The saturation field of the Hubbard model on the sawtooth chain

Spin-½ electrons move on an infinite one-dimensional lattice with sites A and B in each cell. Each cell's bonds, with the far end's cell offset in brackets, are of two types:
  α (base): A–A(1), with t = 1
  β (teeth): A–B, B–A(1), with t = 1.4
Coordination numbers are 4 for A, and 2 for B.

  H = −Σ_bonds t T_ij + Σ_sites U d_i,

with T_ij = Σ_σ (c†_iσ c_jσ + h.c.), n_i = n_i↑ + n_i↓ and d_i = n_i↑ n_i↓. Here U = 2. There is n = 1 electron per site. A field adds −ω times the total Sᶻ. What is the least ω = ω_c at which the state with all spins up is a ground state?

Bounds are rounded outwards (lower ones down, upper ones up), and Lanczos's values of Δ up. Percentages come from the printed bounds.

A lower bound on ω_c. The polarized state cannot hop, and is an eigenstate of H with energy 0 per site. If one flipped spin changes H by Δ, a dilute gas of them wins for ω < −Δ. Apply S⁻_A, summed over the cells R with phase exp(ikR) at k = π. Lanczos's recursion from this state has the diagonal elements 0, 2, 2, 2, 2 and squared couplings 15.84, 31852/2475, ≈4.8965, ≈12.966. Numbers marked ≈ are rounded from exact fractions, which the later steps use. Two vectors give Δ = 1 − √(1 + 15.84) ≤ −3.1036, and further ones −4.0449, −4.1792 and −4.2545.
A larger basis has every configuration, up to translation, that H reaches in a few steps from a flip within one site. With 96 of them, the lowest Δ is about −4.196 at k = 0, −4.199 at π/6, −4.210 at π/3, −4.230 at π/2, −4.258 at 2π/3, −4.288 at 5π/6 and −4.301 at π. At k = π the proved bounds are:
steps | configurations | ω_c is at least
1 | 8 | 3.4386
2 | 16 | 4.0836
3 | 24 | 4.2373
4 | 32 | 4.2809
6 | 48 | 4.2988
9 | 72 | 4.3008
12 | 96 | 4.3009
The flip can also fall apart. A hole at k = π changes H by at most −2.0000, and a distant down electron at k = 0 by at most −1.9732, so ω_c ≥ 3.9732, which is no better.

An upper bound. Spread the terms of one cell of H − ωSᶻ − μ Σ n_i over equivalent places in a cluster operator h, or in several (I, II, …). The whole is then a positive sum of symmetric copies of these, so if all spins up is lowest in each, it is an exact ground state. The table has the least ω for which this was proved, with each type of term's total shared equally and with the shares optimized. In equal sharing, each of several clusters counts once for every symmetric copy that it has per cell. Sites are named by position, so B1 is site B of cell 1.
row | sites | bonds | equal weights | optimized | excess over 4.3009 | seconds
(a) | A0 B0; A0 A1 | 1β; 1α | 7.063 | 6.924 | 61% | <0.1
(b) | A0 B0 A1 | 1α 2β | 4.828 | 4.828 | 12% | <0.1
(c) | A0 B0 A1 B1 | 1α 3β | 5.646 | 4.800 | 12% | 0.2
(d) | A0 B0 A1 B1 A2 | 2α 4β | 5.410 | 4.581 | 6.5% | 0.3
(e) | A0 B0 A1 B1 A2 B2 | 2α 5β | 5.474 | 4.569 | 6.2% | 1
(f) | A0 B0 A1 B1 A2 B2 A3 | 3α 6β | 5.269 | 4.467 | 3.9% | 2

Row (a), with sites numbered from 1 as listed, has bonds β 12 in I and α 12 in II. At ω = 6.93 and μ = 1, take
  h on I = −2.8 T_12 − 0.451 d_1 + 2 d_2 + 0.226 n_1 − n_2 − 3.969 Sᶻ_1 − 6.93 Sᶻ_2.
  h on II = −T_12 + 2.451(d_1 + d_2)/2 − 1.226(n_1 + n_2)/2 − 2.961(Sᶻ_1 + Sᶻ_2)/2.
All spins up has −6.2235 and −2.7065. With Sᶻ lower by ½, 1, 3/2, … the lowest levels exceed that by about 0.002, 0.005, 5.76, 10.90 on I; 0.35, 0.001, 1.83, 2.96 on II. So ω_c ≤ 6.93. The table's 6.924 has a separate certificate, not shown, with less rounded coefficients.

Row (b) has bonds α 13, β 12 23. At ω = 4.83 and μ = 0.065, take
  h = −T_13 − 2.8(T_12 + T_23)/2 + 2(d_1 + d_3)/2 + 2 d_2 − 0.065(n_1 + n_3)/2 − 0.065 n_2 − 4.83(Sᶻ_1 + Sᶻ_3)/2 − 4.83 Sᶻ_2.
All spins up has −4.96. The levels exceed that by about 0.22, 0.001, 0.002, 2.40, 6.14, 9.66. So ω_c ≤ 4.83. The table's 4.828 has a separate certificate.

Row (d) has bonds α 13 35, β 12 23 34 45. At ω = 4.59 and μ = 0.107, take
  h = −(T_13 + T_35)/2 − 1.383(T_12 + T_45)/2 − 1.417(T_23 + T_34)/2 + 0.588(d_1 + d_5)/2 + 1.412 d_3 + 2(d_2 + d_4)/2 + 0.108(n_1 + n_5)/2 − 0.215 n_3 − 0.107(n_2 + n_4)/2 − 2.326(Sᶻ_1 + Sᶻ_5)/2 − 2.264 Sᶻ_3 − 4.59(Sᶻ_2 + Sᶻ_4)/2.
All spins up has −4.804. The levels exceed that by about 0.07, 0.003, 0.005, 0.06, 0.38, 1.79, 3.28, 5.01, 7.17, 9.18. So ω_c ≤ 4.59. The table's 4.581 has a separate certificate.

Row (f) is best, and equal weights reach only 4.828. Result: 4.3009 ≤ ω_c ≤ 4.467. So no larger complex can lie more than 0.1661 per flip below the best of the trial states. The upper bound comes from row (f), by a separate certificate that is not shown.